Hydrogen in a quarter ball: hypervirial bounds

In atomic units, H = −½∇² − 1/r acts in the 3D continuum region r < 1.5, 0 < φ < π/2, with ψ = 0 at r = 1.5 and ψ = 0 on the flat part of the boundary. Use moments of the density to locate E, the lowest level with the angular factor sin²θ sin 2φ, and its force on the wall at r = R = 1.5, meaning −∂E/∂R at fixed potential. Levels are counted within that sector.

Bounds, including intermediate ones, are rounded outwards (lower ones down, upper ones up), and the e at which the search starts is rounded down. Gaps come from the printed numbers.

With r = 1.5x and e = 4.5E, u = r × (radial function) obeys −u″ + Qu = eu, where Q = 6/x² − 3/x. Let ∫u² dx = 1 and w = u′(1)². For g(0) = 0, the commutator with g∂ + ∂g gives ⟨Dg⟩ = g(1)w, where Dg = ½g‴ + 2(e − Q)g′ − Q′g. So
  g = x: w = 2e + 3⟨1/x⟩
  g = x²: w = 4e⟨x⟩ − 12⟨1/x⟩ + 9
  g = x³: w = 6e⟨x²⟩ − 21 + 15⟨x⟩
  g = x⁴: w = 8e⟨x³⟩ − 24⟨x⟩ + 21⟨x²⟩
  g = x⁵: w = 10e⟨x⁴⟩ − 18⟨x²⟩ + 27⟨x³⟩
  g = x⁶: w = 12e⟨x⁵⟩ + 33⟨x⁴⟩
  g = x⁷: w = 14e⟨x⁶⟩ + 33⟨x⁴⟩ + 39⟨x⁵⟩
  g = x⁸: w = 16e⟨x⁷⟩ + 84⟨x⁵⟩ + 45⟨x⁶⟩
If Dg > 0 inside and g(1) ≤ 0, the two sides have opposite signs, so no level has that e. Dg is linear in e, so checking two energies excludes all between. The windows below are placed knowing the levels, from local-energy bounds.

Removing the wall at r = 1.5 lowers every level, to the Coulomb level n = 2 + 1 = 3, so E ≥ −1²/(2·3²) ≥ −0.05556. The search therefore starts at e = −1.

g = 2x − 5x² + 3x³ has g(1) = 0 and
  x·Dg = e(4x − 20x² + 18x³) + 66 − 108x + 45x².
At e = −1 that is 66 − 112x + 65x² − 18x³, whose coefficients of x^j(1 − x)^(3 − j) are 66, 86, 39, 1.
At e = 13 that is 66 − 56x − 215x² + 234x³, which stays above 1.5 on 0 < x < 1, coming closest near x = 0.72.
This excludes −1 ≤ e ≤ 13.

g = x − 4x³ + 3x⁴ has g(1) = 0 and
  x·Dg = e(2x − 24x³ + 24x⁴) + 3 + 84x − 132x² + 63x³.
At e = 13 that is 3 + 110x − 132x² − 249x³ + 312x⁴, which stays above 2.9 on 0 < x < 1, coming closest near x = 0.
At e = 17 that is 3 + 118x − 132x² − 345x³ + 408x⁴, which stays above 0.4 on 0 < x < 1, coming closest near x = 0.72.
This excludes 13 ≤ e ≤ 17.

g = x − 7x² + 28x³ − 53x⁴ + 44x⁵ − 13x⁶ has g(1) = 0 and
  x·Dg = e(2x − 28x² + 168x³ − 424x⁴ + 440x⁵ − 156x⁶) + 87 − 651x + 1692x² − 1905x³ + 1188x⁴ − 429x⁵.
At e = 17 that is 87 − 617x + 1216x² + 951x³ − 6020x⁴ + 7051x⁵ − 2652x⁶, which stays above 2.5 on 0 < x < 1, coming closest near x = 0.36.
At e = 22 that is 87 − 607x + 1076x² + 1791x³ − 8140x⁴ + 9251x⁵ − 3432x⁶, which stays above 0.2 on 0 < x < 1, coming closest near x = 0.68.
This excludes 17 ≤ e ≤ 22.

g = 4x − 67x² + 479x³ − 1819x⁴ + 3769x⁵ − 4245x⁶ + 2438x⁷ − 559x⁸ has g(1) = 0 and
  x·Dg = e(8x − 268x² + 2874x³ − 14552x⁴ + 37690x⁵ − 50940x⁶ + 34132x⁷ − 8944x⁸) + 816 − 10662x + 50841x² − 106041x³ + 101763x⁴ − 59631x⁵ + 48126x⁶ − 25155x⁷.
At e = 36 that is 816 − 10374x + 41193x² − 2577x³ − 422109x⁴ + 1297209x⁵ − 1785714x⁶ + 1203597x⁷ − 321984x⁸, which stays above 0.57 on 0 < x < 1, coming closest near x = 0.69.
At e = 52 that is 816 − 10246x + 36905x² + 43407x³ − 654941x⁴ + 1900249x⁵ − 2600754x⁶ + 1749709x⁷ − 465088x⁸, which stays above 0.96 on 0 < x < 1, coming closest near x = 0.23.
This excludes 36 ≤ e ≤ 52.

Local-energy bounds show that the lowest level is the only one between e = 22 and 36, with the next Δ ≈ 48.3 higher. For each degree of g, linear programs extend chains of excluded windows inwards from those two values until the steps become small, each aimed part of the way to the known level and checked exactly. On what is left, any g with g(1) = 1 puts w between the extremes of Dg.
degree | new windows | e ≥ | e ≤ | gap/Δ | w ≥ | w ≤ | seconds
4 | 0 | 22 | 36 | 0.29 | 48 | 78 | 0.06
6 | 3 | 24 | 36 | 0.25 | 53 | 78 | 0.1
8 | 10 | 27.2 | 29.3 | 0.043 | 59.4 | 63.6 | 0.3
10 | 12 | 28.21 | 28.40 | 0.0039 | 61.39 | 61.76 | 0.4
12 | 15 | 28.275 | 28.286 | 2.3e-4 | 61.522 | 61.544 | 0.7
14 | 13 | 28.28150 | 28.28196 | 9.5e-6 | 61.53512 | 61.53606 | 0.7
The best of these give 6.28477 ≤ E ≤ 6.28488, and the force w/(2R³) = w/6.75 lies between 9.11631 and 9.11646.

The eigenfunction has e ≈ 28.28, ⟨1/x⟩ ≈ 1.657, ⟨x⟩ ≈ 0.6402 and ⟨x²⟩ ≈ 0.4298 (uncertified), so the first relation reads w ≈ 56.56 + 4.97 ≈ 61.5.